Certifying the spin gap of a C₁₂H₁₂ dication with one hexagon in the Hubbard model

The neutral parent is C₁₂H₁₂, with the SMILES [CH2]C(=C)C1=CC(=C)C(=C)C([CH2])=C1. Its 12 carbons, numbered in that order, have one π orbital each, and the 12 bonds are 1–2–3, 4–5–6–7, 8–9, 10–11, 2–4, 4–12, 6–8, 8–10 and 10–12. The Hamiltonian is H = −t Σ hᵢⱼ + U Σ nᵢ↑nᵢ↓, where hᵢⱼ = Σσ (c†ᵢσ cⱼσ + h.c.) hops along a bond. Here t = 1 and U = 4, so energies are in units of t.

For 10 π electrons in this finite lattice model, E(S) is the lowest energy with total spin S. Which spin lies lowest, and by how much?

Bounds are rounded outwards (lower ones down, upper ones up). Gaps and ratios come from the rounded numbers.

The Hückel levels are ±2.343, ±1.814, ±1.414, ±1, ±0.471 and 0 (twice), so 10 free electrons close a shell below a gap of 0.471. The table has the first four of the six possible spins.

S | multiplets | free electrons | E(S) ≤ (Lanczos vector)
0 | 169,884 | −14.08 | −8.5593
1 | 283,140 | −13.61 | −8.5135
2 | 141,570 | −12.61 | −8.2070
3 | 30,030 | −10.73 | −7.4451

The trial states suggest Δ = E(1) − E(0) ≈ 0.0458, but a positive lower bound on Δ needs a lower bound on E(1) above −8.5593. We minimize ⟨H⟩ over moments for which ⟨A†B⟩ is a positive semidefinite matrix, and verify the dual solution in interval arithmetic. The sector enters as ⟨A†Z⟩ = 0 for Z = Σnᵢ − 10 and the total Sᶻ − S and S⁺, which annihilate a multiplet's top state. Moments are averaged over the four permutations of the atoms that preserve H. Rung 0 draws A and B from 1, cᵢσ, nᵢ, nᵢ↑nᵢ↓, cᵢ↑cᵢ↓ and the spins Sᵢ, and each later rung adds a family, all together with adjoints, spin-rotated images and i ↔ j.

rung | added | moments | seconds | E(0) ≥ | E(1) ≥ | Δ ≥ | Δ ≤
0 | – | 257 and 467 | 0.8 | −14.0829 | −13.6122 | −5.0529 | 5.5694
1 | nᵢ↓cᵢ↑ on the 12 atoms | 358 and 669 | 1.4 | −9.9544 | −9.7949 | −1.2356 | 1.4409
2 | Sᶻᵢcⱼ↑ + S⁻ᵢcⱼ↓ on the 12 bonds | 694 and 1365 | 5.5 | −9.2322 | −9.1087 | −0.5494 | 0.7187
3 | Sᶻᵢcₖ↑ + S⁻ᵢcₖ↓ on the 17 pairs i, k two bonds apart | 1460 and 3050 | 31 | −9.0578 | −8.9742 | −0.4149 | 0.5443
4 | c†ᵢσ cⱼσ′ and cᵢσ cⱼσ′ on the 12 bonds | 1780 and 3896 | 58 | −9.0509 | −8.9592 | −0.3999 | 0.5374

No rung proves Δ > 0: the last leaves 0.4457 between the bounds on E(1), which is 9.7 times the expected gap. The differences of each rung's two lower bounds, 0.1595, 0.1235, 0.0836 and 0.0917 from rung 1 on, are only estimates. At rung 2, a rotation-invariant mixture with only ⟨S²⟩ ≥ 2 has 694 moments and gives E(1) ≥ −9.2322, a loss of 0.1235. Keeping Sᶻ = 1 but dropping the condition on S⁺ gives −9.1087, with no loss at these digits.

Some uncertified moments at rung 4, beside the symmetry-averaged trial states', are:

moment | S = 0, optimum | S = 0, trial | S = 1, optimum | S = 1, trial
⟨Sᶻ₁⟩ | 0.000 | 0.000 | 0.210 | 0.324
⟨Sᶻ₂⟩ | 0.000 | 0.000 | −0.024 | −0.094
⟨Sᶻ₄⟩ | 0.000 | 0.000 | 0.021 | 0.041
⟨Sᶻ₅⟩ | 0.000 | 0.000 | 0.063 | −0.028
⟨Sᶻ₆⟩ | 0.000 | 0.000 | −0.003 | −0.022
⟨Sᶻ₇⟩ | 0.000 | 0.000 | 0.167 | 0.191
⟨Sᶻ₈⟩ | 0.000 | 0.000 | −0.003 | −0.005
⟨Sᶻ₉⟩ | 0.000 | 0.000 | 0.129 | 0.128
⟨h₁₂⟩ | 1.033 | 1.067 | 0.999 | 0.969
⟨h₂₄⟩ | 0.747 | 0.703 | 0.791 | 0.736
⟨h₄₅⟩ | 1.012 | 1.052 | 0.978 | 0.997
⟨h₅₆⟩ | 0.926 | 0.926 | 0.925 | 0.908
⟨h₆₇⟩ | 1.077 | 1.108 | 1.047 | 1.106
⟨h₆₈⟩ | 0.795 | 0.696 | 0.808 | 0.755
⟨h₈₉⟩ | 1.160 | 1.227 | 1.125 | 1.176
electrons per orbital at −1.000 | 1.626 | 1.679 | 1.555 | 1.685
electrons per orbital at −0.471 | 1.296 | 1.525 | 1.148 | 0.949
electrons per orbital at 0.000 | 0.521 | 0.265 | 0.645 | 0.609
electrons per orbital at 0.471 | 0.237 | 0.325 | 0.231 | 0.221

For other values of U the first rungs give these lower bounds on Δ.

U | E(0) ≤ | E(1) ≤ | difference | rung 1 | rung 2
1 | −12.130 | −11.828 | 0.302 | 0.079 | 0.177
2 | −10.608 | −10.420 | 0.188 | −0.415 | −0.120
8 | −6.693 | −6.706 | −0.013 | −2.038 | −0.873
16 | −5.522 | −5.524 | −0.002 | −2.478 | −1.010